20 spin-polarized fermions on Haldane's sphere at 2l = 26 with dipolar repulsion

N = 20 spin-polarized fermions share the 27 orbitals of one Landau level on a sphere, a finite shell with l = 13. That is one flux quantum above the value 2l = (5/4) N of the conjugate Laughlin ν = 4/5 state. With n_m the number of pairs of angular momentum 2l − m (m odd), and Haldane's pseudopotentials V_m as coefficients,
H = 2.4299 n₁ + 0.3222 n₃ + 0.1499 n₅ + 0.0942 n₇ + 0.0682 n₉ + 0.0537 n₁₁ + 0.0448 n₁₃ + 0.0389 n₁₅ + 0.0348 n₁₇ + 0.0321 n₁₉ + 0.0302 n₂₁ + 0.029 n₂₃ + 0.0284 n₂₅.
These are the rounded values for 10/r³ in the n = 0 Landau level, with r the chord in magnetic lengths ℓ and radius √13. There is no neutralizing background. Bound the ground-state energy E.

Bounds are rounded outwards (lower ones down, upper ones up), and the certificate's constant down. Gaps come from the printed numbers, and the shares of the excess are rounded to sum to 100%.

The 13 numbers n_m ≥ 0 sum to 190. Spread evenly over the pair states they give 85.04, the mean energy of all 888,030 states. The occupations 110011111111110000111111110 of the L_z orbitals give E ≤ 79.73. An unrestricted determinant (0.2 s) gives E ≤ 78.39. The best vector in 19,138 occupation states (11 s) gives E ≤ 77.74. Gaps to the best upper bound are given as shares of the 7.30 gained below that mean.

Minimizing ⟨H⟩ over mean n_m, under conditions that every state obeys, bounds E from below. The rank-k density multipole has the square G_k = 20 + 2 Σ R_k(m) n_m ≥ 0, where the 6j symbol in R_k(m) = 27(−1)^m{13 13 26−m; 13 13 k} makes it a polynomial in x = (26 − m)(27 − m)/364 − 1: R₁ = x, R₂ = (1092 x² + 3 x − 364)/725. The seven holes form h_m = n_m − (13/27) w_m ≥ 0 pairs in a channel of w_m states, so n₁ ≥ 221/9, n₃ ≥ 611/27, n₅ ≥ 559/27 and so on.
With G₁ alone, the minimum 15.55 has n₇ ≈ 99.73 and n₉ ≈ 90.27, where R₁ ≈ 0.044, −0.159 and G₁ = 0. Dually, with rounded multipliers, every V_m ≥ 0.0885 + 0.1279 R₁, and Σ R_k n_m ≥ −10, so E ≥ 190·0.0885 − 10·0.1279 ≥ 15.53.
With G₁ and G₂ alone, the minimum 22.39 has n₅ ≈ 136.68, n₇ ≈ 6.00 and n₂₅ ≈ 47.32, where R₂ ≈ −0.392, −0.499, 0.984 and G₁ = G₂ = 0. Dually, again with rounded multipliers, every V_m ≥ 0.1335 + 0.2013 R₁ + 0.0966 R₂, so E ≥ 190·0.1335 − 10·0.2979 ≥ 22.38.
With G₁, …, G₃ alone, the minimum 31.95 has n₃ ≈ 78.61, n₅ ≈ 19.64, n₁₃ ≈ 18.83 and n₁₅ ≈ 72.91, where R₃ ≈ −0.433, −0.364, 0.441, 0.314 and G₁ = G₂ = G₃ = 0.
With G₁, …, G₄ alone, the minimum 52.38 has n₁ ≈ 10.33, n₃ ≈ 68.03, n₁₁ ≈ 77.93, n₁₃ ≈ 13.78 and n₂₅ ≈ 19.93, where R₄ ≈ −0.256, −0.338, 0.010, −0.285, 0.945 and G₁ = G₂ = G₃ = G₄ = 0.
Each row gives the bound, and the multipole that its minimum violates most, both from unrounded n_m.
conditions | E ≥ | gap | worst multipole | time
G_k, k ≤ 1 | 15.55 | 852% | G₂ = −163 | <1 ms
G_k, k ≤ 2 | 22.39 | 758% | G₃ = −172 | <1 ms
G_k, k ≤ 3 | 31.95 | 627% | G₄ = −102 | 1 ms
G_k, k ≤ 4 | 52.38 | 347% | G₅ = −80 | 2 ms
G_k, k ≤ 5 | 62.64 | 207% | G₉ = −45 | 2 ms
G_k, k ≤ 6 | 63.87 | 190% | G₉ = −60 | 3 ms
G_k, k ≤ 8 | 63.87 | 190% | G₉ = −60 | 3 ms
G_k, k ≤ 10 | 64.37 | 183% | G₁₁ = −45 | 4 ms
G_k, k ≤ 12 | 66.44 | 155% | G₁₃ = −17 | 5 ms
G_k, k ≤ 16 | 67.85 | 135% | G₂₀ = −4.9 | 10 ms
G_k, k ≤ 20 | 67.90 | 135% | all ≥ 0 | 20 ms
all G_k, holes | 77.50 | 3.3% | all ≥ 0 | 30 ms

A rounded certificate for the full linear program subtracts
0.1143 G₁ + 0.069 G₂ + 0.02 G₃ + 0.0011 G₆ + 0.0003 G₁₇ + 2.033 h₁ + 0.0776 h₃ + 0.0033 h₉ + 0.0031 h₁₁ + 0.0016 h₁₃ + 0.0005 h₂₁
from H, leaving the constant 47.70883 and pair energies ≥ 0.15676. So E ≥ 190·0.15676 + 47.70883 ≥ 77.49. The best trial state's excess of 0.25 over that sits, by unrounded values, in h₃ (43%), G₃ (22%), G₂ (20%) and G₆ (3%), with the other 12% in smaller terms. The unrounded certificate, which isn't printed, proves the stronger 77.50.

For cubic O, O†O + OO† has no three-body part, so it constrains the n_m too. Its positivity for O = a†a†a† (T1: 35 blocks up to 5×5, 70 ms) leaves the bound as it is. Adding O = a†a†a (T2: 39 blocks up to 13×13, 0.2 s) gives 77.60 (gap 1.9%). In all, 77.60 ≤ E ≤ 77.74, with the lower bound from the run with T2, whose own certificate isn't printed.

The mean n_m for m ≤ 19 at each optimum, and the structure factor from all the unrounded n_m (uncertified):
m | x | spread evenly | linear program | + T1, T2 | best trial
1 | 0.79 | 27.61 | 24.56 | 24.56 | 24.56
3 | 0.52 | 25.44 | 22.63 | 22.80 | 23.94
5 | 0.27 | 23.28 | 25.69 | 28.49 | 26.44
7 | 0.04 | 21.11 | 28.31 | 22.32 | 22.41
9 | −0.16 | 18.95 | 16.85 | 18.46 | 18.98
11 | −0.34 | 16.78 | 14.93 | 15.76 | 16.35
13 | −0.50 | 14.62 | 13.00 | 13.89 | 14.22
15 | −0.64 | 12.45 | 11.12 | 12.58 | 12.44
17 | −0.75 | 10.28 | 12.92 | 11.01 | 10.57
19 | −0.85 | 8.12 | 8.81 | 8.70 | 8.43
G_k/20 for k = 1, …, 12, linear program: 0, 0, 0, 0.69, 0.78, 0, 0.13, 0.49, 0.44, 0.45, 0.20, 0.28.
+ T1, T2: 0.00, 0.03, 0.08, 0.50, 0.71, 0.27, 0.18, 0.23, 0.37, 0.50, 0.47, 0.36.
Best trial: 0.002, 0.03, 0.13, 0.50, 0.56, 0.33, 0.26, 0.30, 0.36, 0.41, 0.39, 0.33.

Adding ⟨H⟩ ≤ 77.74 and extremizing each quantity proves that every ground state has 24.55 ≤ ⟨n₁⟩ ≤ 24.63, 22.62 ≤ ⟨n₃⟩ ≤ 24.55, 3.59 ≤ ⟨G₅⟩ ≤ 18.40 and G₁ ≤ 0.882. As L(L + 1) = 182 G₁, its angular momentum is L ≤ 12, out of a possible 70.